Two-electron density-matrix bounds for FeH₆⁴⁻, (6e, 8o)

The model geometry is Oh, with these bond lengths in Å: each Fe–H 1.56. H is the Coulomb Hamiltonian of 6 electrons in the 8 natural orbitals of a ¹B₁g CASSCF/cc-pVDZ solution, with 15 inner orbitals (6 ag, 3 b₁u, 3 b₂u, 3 b₃u) kept full. This finite model is defined by its integrals in double precision, and its lower bounds say nothing about the continuum.

Orbitals (D2h labels; outer means beyond the valence shells):
1 (b₂g), 2 (b₃g): Fe 3d
3 (ag): outer Fe s
4 (b₁g): Fe 3d
5 (b₂g), 6 (b₃g), 7 (b₁g): outer Fe d
8 (au): outer Fe f

The determinant Φ with occupations |20220000⟩ lies at −1264.2125 hartree. E is H's lowest singlet eigenvalue, in millihartree (mEh) from there, and −E will be called the correlation energy. How closely does each positivity condition bound E, and what does it forbid?

Energy bounds are rounded outwards (lower ones down, upper ones up). The gaps and percentages that follow come from the printed numbers.

⟨H⟩ is linear in the one- and two-electron density matrices (the moments), so its minimum under conditions that every state obeys is a lower bound, here certified in interval arithmetic. The minimizing moments are called the optimum. With annihilators a, occupations n = a†a and their total N, ⟨B†B⟩ ≥ 0 for any linear combination B of monomials aa (D), a†a† (Q) or a†a (G). For aaa (T1) or a†aa (T2), the three-electron terms cancel in ⟨B†B + BB†⟩ ≥ 0. The moments are spin-invariant, and obey the sum rules ⟨X(N − 6)⟩ = ⟨XS_z⟩ = 0 for X = 1 or a†a. So the 6 electrons form 6 singlet and 9 triplet pairs, and the 10 holes 15 and 30. The 229 distinct moments fill blocks of these sizes.
operators | Ag | B₁g | B₂g | B₃g | Au | B₁u | B₂u | B₃u
D, Q, spin 0 | 11 | 6 | 6 | 6 | 1 | 2 | 2 | 2
D, Q, spin 1 | 3 | 6 | 6 | 6 | 1 | 2 | 2 | 2
G, spin 0 | 14 | 12 | 12 | 12 | 2 | 4 | 4 | 4
G, spin 1 | 14 | 12 | 12 | 12 | 2 | 4 | 4 | 4
T1, spin 1/2 | 29 | 30 | 30 | 30 | 13 | 12 | 12 | 12
T1, spin 3/2 | 11 | 8 | 8 | 8 | 3 | 6 | 6 | 6
T2, spin 1/2 | 88 | 92 | 92 | 92 | 40 | 36 | 36 | 36
T2, spin 3/2 | 40 | 38 | 38 | 38 | 16 | 18 | 18 | 18

Full CI (164 ¹B₁g functions) gives a state Ψ with the leading weights |22110000⟩ 0.982, |11111100⟩ 0.0058, |02112000⟩ 0.0028, |20110200⟩ 0.0028, |12101010⟩ 0.0027, |21100110⟩ 0.0027 and occupations 1.985, 1.985, 1.000, 0.995, 0.015, 0.015, 0.006, 0.001. By symmetry Φ has no weight in it, so the correlation energy here includes a change of configuration. Another singlet lies only about 11 mEh higher, so an optimum may resemble a mixture of states more than Ψ. Ψ proves E ≤ −382.8717 and is numerically exact, so a lower bound's gap to that is its own slack.

In the ladder, Pauli caps each spin orbital at one electron. An eigenvalue is the least value of a condition's mean square over B with coefficients of norm 1, and the last column has those below −10⁻⁵ of the next two conditions, at each optimum.
conditions | E ≥ | gap | gap over −E | seconds | eigenvalues
D | −2058 | 1675.1283 | 438% | 0.08 | Q −2.0, G −4.2
D+Pauli | −1631 | 1248.1283 | 326% | 0.1 | Q −1.0, G −2.3
DQ | −1135 | 752.1283 | 196% | 0.1 | G −1.0, T1 −0.30
DG | −419.7 | 36.8283 | 9.6% | 0.2 | Q −0.35, T1 −0.35
DQG | −391.84 | 8.9683 | 2.3% | 0.3 | T1 −0.0051, T2 −0.0081
DQG+T1 | −391.25 | 8.3783 | 2.2% | 0.5 | T2 −0.0069
DQG+T2 | −383.0700 | 0.1983 | 0.052% | 2.1 | T1 −0.00040
DQG+T1+T2 | −383.0235 | 0.1518 | 0.040% | 2.6 | –

D alone lets orbital 3 [outer Fe s] hold 3.00 electrons, and Pauli closes 25% of the D gap.

The D+Pauli optimum violates Q, for example on orbital 3 [outer Fe s]. For B = a†₃↑a†₃↓, B†B = (1−n₃↑)(1−n₃↓) = 1 − n₃↑ − n₃↓ + n₃↑n₃↓ has the rounded mean 0.000 in Ψ, but −1.000 in that optimum. In all, Q closes 40% of the D+Pauli gap. Imposing this inequality alone gives E ≥ −1200, or 87% of the gain from Q.

The DQ optimum violates G, for example on orbitals 1 [Fe 3d], 3 [outer Fe s] and 5 [outer Fe d]. Take B₁ = a†₃↑a₁↓ and B₂ = a†₃↑a₅↓.
rounded mean of | Ψ | DQ
B₁†B₁ = n₁↓(1−n₃↑) = n₁↓ − n₁↓n₃↑ | 0.496 | 0.341
B₂†B₂ = (1−n₃↑)n₅↓ = n₅↓ − n₃↑n₅↓ | 0.004 | 0.012
B₁†B₂ = (1 − n₃↑)a†₁↓a₅↓ | 0.003 | 0.176
In the last column the cross term's size exceeds the Cauchy–Schwarz limit √(0.341×0.012) = 0.064. For B = B₁ − 2B₂, ⟨B†B⟩ = 0.341 + 4×0.012 − 4×0.176 = −0.315, against 0.500 in Ψ. In all, G closes 99% of the DQ gap. Imposing this 2×2 block alone gives E ≥ −1126, or 1.2% of the gain from G. All of G on these 3 orbitals gives E ≥ −1080, or 7.4% of that gain.

The DG optimum violates Q, for example on orbitals 1, 4 [Fe 3d]. Take B₁ = a†₄↑a†₄↓ and B₂ = a†₁↑a†₁↓.
rounded mean of | Ψ | DG
B₁†B₁ = (1−n₄↑)(1−n₄↓) = 1 − n₄↑ − n₄↓ + n₄↑n₄↓ | 0.006 | −0.023
B₂†B₂ = (1−n₁↑)(1−n₁↓) = 1 − n₁↑ − n₁↓ + n₁↑n₁↓ | 0.003 | −0.024
B₁†B₂ = a₄↓a₄↑a†₁↑a†₁↓ = a†₁↑a†₁↓a₄↓a₄↑ | 0.000 | −0.164
The last column's −0.024 for B₂ is already impossible, and the cross term makes it worse. For B = B₁ + B₂, ⟨B†B⟩ = −0.023 − 0.024 − 2×0.164 = −0.375, against 0.009 in Ψ. In all, Q closes 76% of the DG gap. Imposing this 2×2 block alone gives E ≥ −410.6, or 33% of the gain from Q. All of Q on these 2 orbitals gives E ≥ −410.6, or 33% of that gain.

The DQG optimum violates T1, for example on orbitals 3 [outer Fe s] and 5 [outer Fe d]. For B = a₅↑a₃↓a₃↑ (braces are anticommutators), {B†, B} = n₃↑n₃↓n₅↑ + (1−n₃↑)(1−n₃↓)(1−n₅↑) = 1 − n₃↑ − n₃↓ − n₅↑ + n₃↑n₃↓ + n₃↑n₅↑ + n₃↓n₅↑ has the rounded mean 0.000 in Ψ, but −0.005 in that optimum. In all, T1 closes 6.6% of the DQG gap. Imposing this inequality alone gives E ≥ −391.80, or 6.8% of the gain from T1. All of T1 on these 2 orbitals gives E ≥ −391.80, or 6.8% of that gain.

The DQG optimum violates T2, for example on orbitals 1 [Fe 3d] and 3 [outer Fe s]. For B = a†₁↓a₃↓a₃↑, {B†, B} = (1−n₁↓)n₃↑n₃↓ + n₁↓(1−n₃↑)(1−n₃↓) = n₁↓ − n₁↓n₃↑ − n₁↓n₃↓ + n₃↑n₃↓ has the rounded mean 0.000 in Ψ, but −0.004 in that optimum. In all, T2 closes 98% of the DQG gap. Imposing this inequality alone gives E ≥ −391.81, or 0.3% of the gain from T2. All of T2 on these 2 orbitals gives E ≥ −391.81, or 0.3% of that gain.

The DQG+T1 optimum violates T2, for example on orbitals 1 [Fe 3d], 3 [outer Fe s] and 5 [outer Fe d]. Take B₁ = a†₃↓a₅↑a₃↑ and B₂ = a†₅↓a₅↑a₁↑.
rounded mean of | Ψ | DQG+T1
{B₁†, B₁} = n₃↑(1−n₃↓)n₅↑ + (1−n₃↑)n₃↓(1−n₅↑) = n₃↓ − n₃↑n₃↓ + n₃↑n₅↑ − n₃↓n₅↑ | 0.5001 | 0.4948
{B₂†, B₂} = n₁↑n₅↑(1−n₅↓) + (1−n₁↑)(1−n₅↑)n₅↓ | 0.0003 | 0.0000
{B₁†, B₂} = −[n₅↑ + (1−n₅↑)]a†₃↑a†₅↓a₃↓a₁↑ = −a†₃↑a†₅↓a₃↓a₁↑ | 0.0070 | 0.0135
In the last column B₂ has a mean square of about zero, which by Cauchy–Schwarz leaves no room for such a cross term. For B = B₁ − 23B₂, ⟨B†B + BB†⟩ = 0.4948 + 529×0.0000 − 46×0.0135 = −0.1262, against 0.3368 in Ψ. In all, T2 closes 98% of the DQG+T1 gap. Imposing this 2×2 block alone gives E ≥ −391.17, or 1.0% of the gain from T2. All of T2 on these 3 orbitals gives E ≥ −391.15, or 1.2% of that gain.

The optima's moments, here and above, are uncertified. In this selection, n with no arrow counts both spins, and S is an orbital's spin.
rounded mean of | Ψ | DQG+T1+T2 | DQG+T1 | DQG | DQ
n₁, n₂ | 1.985 | 1.984 | 1.883 | 1.885 | 1.554
n₃ | 1.000 | 1.000 | 0.999 | 1.007 | 1.000
n₄ | 0.995 | 0.996 | 1.193 | 1.181 | 1.452
n₅, n₆ | 0.015 | 0.015 | 0.016 | 0.017 | 0.156
n₇ | 0.006 | 0.006 | 0.008 | 0.009 | 0.128
n₈ | 0.001 | 0.001 | 0.001 | 0.001 | 0.001
a†₅↑a†₅↓a₁↓a₁↑ | −0.053 | −0.053 | −0.058 | −0.059 | −0.177
a†₈↑a†₈↓a₁↓a₁↑ | −0.012 | −0.012 | −0.011 | −0.011 | −0.014
a†₆↑a†₆↓a₁↓a₁↑ | −0.005 | −0.005 | −0.012 | −0.016 | −0.002
S₃·S₄ | −0.745 | −0.744 | −0.596 | −0.603 | −0.296
S₁·S₅ | −0.006 | −0.006 | −0.006 | −0.006 | −0.014

So −383.0235 ≤ E ≤ −382.8717.